Bounds from concavity in the t–J model on the dimerized chain at n = 3/8

Spin-½ electrons move on an infinite one-dimensional lattice with sites A and B in each cell, and the operators c are projected so that no site is doubly occupied. Each cell's bonds, with the far end's cell offset in brackets, are of two types:
  α (strong): A–B, with t = 1, J = 0.4
  β (weak): B–A(1), with t = 0.8, J = 0.26
Each site has two bonds.

  H = Σ_bonds [−t T_ij + J(S_i·S_j − (1/4) n_i n_j)],

with T_ij = Σ_σ (c†_iσ c_jσ + h.c.), n_i = n_i↑ + n_i↓ and S_i the spin at i. There are n = 3/8 electrons per site, or 3/4 per cell, and e is the ground-state energy per site. Let x = 0.8 be the hopping on the β bonds. What do energy bounds at other values of x prove about w = ⟨∂H/∂x⟩ per site, in any ground state at x = 0.8?

Bounds on e and w are rounded outwards (lower ones down, upper ones up). Gaps come from the printed numbers.

Here w = −0.5⟨T_ij on β bonds⟩, averaged over equivalent terms. The ground state at x = 0.8 is a trial state at any other x, so e(x) ≤ e(0.8) + (x − 0.8)w. A lower bound at a larger x therefore limits w from below, and one at a smaller x from above.

Lower bounds come from Anderson's argument. In a symmetry-averaged state equivalent terms have equal means, so one cell of H − μ Σ n_i has the same mean as any cluster operator h with the same total coefficient for each type of term. That mean is at least the lowest level of h over all particle numbers. All sites are equivalent. The coefficients are optimized on the sites A0 B0 A1 B1 A2, and then on A0 B0 A1 B1 A2 B2 A3 B3 A4 B4, there with T_ij and S_i·S_j allowed on further pairs, in 11 s a point. Sites are named by position, so B1 is site B of cell 1. Upper bounds are from matrix-product states of bond dimension up to 56. The gap between the two is given relative to the energy that the upper bound gains over uncorrelated sites, filled at random.

At x = 0.8, with sites numbered from 1 as listed, the coefficients on five sites, at μ = −1.06, round to
  h = −0.37 T_12 − 0.63 T_34 − 0.6 T_23 − 0.2 T_45 + 0.19 S_1·S_2 + 0.21 S_3·S_4 + 0.15 S_2·S_3 + 0.11 S_4·S_5 − 0.03 n_1 n_2 − 0.07 n_3 n_4 − 0.055 n_2 n_3 − 0.01 n_4 n_5 + 0.25 n_1 + 0.55 n_2 + 0.69 n_3 + 0.49 n_4 + 0.14 n_5.
With 0, 1, 2, … electrons the lowest levels are about 0.00, −0.357, −0.359, −0.17, 0.36, 1.63. The proved minimum gives e ≥ [−0.3587 − 1.06 × 0.75]/2 ≥ −0.5769. A separate certificate, not shown, has less rounded coefficients, and its own minimum over all particle numbers gives −0.5768.

At x = 1.6, the coefficients on five sites, at μ = −1.42, round to
  h = −0.09 T_12 − 0.91 T_34 − 0.84 T_23 − 0.76 T_45 + 0.16 S_1·S_2 + 0.24 S_3·S_4 + 0.11 S_2·S_3 + 0.15 S_4·S_5 + 0.01 n_1 n_2 − 0.11 n_3 n_4 − 0.005 n_2 n_3 − 0.06 n_4 n_5 + 0.09 n_1 + 0.52 n_2 + 0.91 n_3 + 0.89 n_4 + 0.43 n_5.
The levels are about 0.00, −0.606, −0.602, −0.50, 0.41, 2.34. The proved minimum gives e ≥ [−0.6059 − 1.42 × 0.75]/2 ≥ −0.8355. A separate certificate with less rounded coefficients gives −0.8339.

The table's other lower bounds, including all those on 10 sites, come from separate certificates that are not shown. Unless stated otherwise, what follows uses the better lower bound in each row.
x | lower bound, 5 sites | lower bound, 10 sites | upper bound | uncorrelated sites | gap
0 | −0.3961 | −0.3934 | – | – | –
0.2 | −0.4215 | −0.4162 | – | – | –
0.4 | −0.4650 | −0.4534 | −0.4493 | −0.0116 | 0.94%
0.6 | −0.5185 | −0.4993 | – | – | –
0.8 | −0.5768 | −0.5523 | −0.5445 | −0.0116 | 1.5%
1.2 | −0.7020 | −0.6728 | – | – | –
1.6 | −0.8339 | −0.8049 | −0.7941 | −0.0116 | 1.4%
2.4 | −1.1093 | −1.0850 | – | – | –
3.2 | −1.3951 | −1.3743 | – | – | –

The chords from x = 0.8 are:
  to 0: w ≤ (−0.5445 + 0.3934)/0.8 ≤ −0.188
  to 0.2: w ≤ (−0.5445 + 0.4162)/0.6 ≤ −0.213
  to 0.4: w ≤ (−0.5445 + 0.4534)/0.4 ≤ −0.227
  to 0.6: w ≤ (−0.5445 + 0.4993)/0.2 ≤ −0.226
  to 1.2: w ≥ (−0.6728 + 0.5445)/0.4 ≥ −0.321
  to 1.6: w ≥ (−0.8049 + 0.5445)/0.8 ≥ −0.326
  to 2.4: w ≥ (−1.0850 + 0.5445)/1.6 ≥ −0.338
  to 3.2: w ≥ (−1.3743 + 0.5445)/2.4 ≥ −0.346
So −0.321 ≤ w ≤ −0.227, from x = 1.2 and 0.4. The trial state has −0.272 (uncertified). With five sites the range is −0.353 to −0.205. The short chord to 0.6 is not the best, and over so small a step the gap 0.0078 amounts to 0.039 in w.

At x = 0.4 the best chords go to 0.6 and 0.2: w ≥ (−0.4993 + 0.4493)/0.2 ≥ −0.250 and w ≤ (−0.4493 + 0.4162)/0.2 ≤ −0.165, against −0.199 in the trial state.
At x = 1.6 the best chords go to 3.2 and 1.2: w ≥ (−1.3743 + 0.7941)/1.6 ≥ −0.363 and w ≤ (−0.7941 + 0.6728)/0.4 ≤ −0.303, against −0.338 in the trial state.
Thus w falls by at least 0.053 from x = 0.4 to 1.6. Concavity also fills in the table: e(1) is at least the average of −0.5523 and −0.6728, so at least −0.6126, and at most −0.5445 + 0.2 × (−0.227) ≤ −0.5899.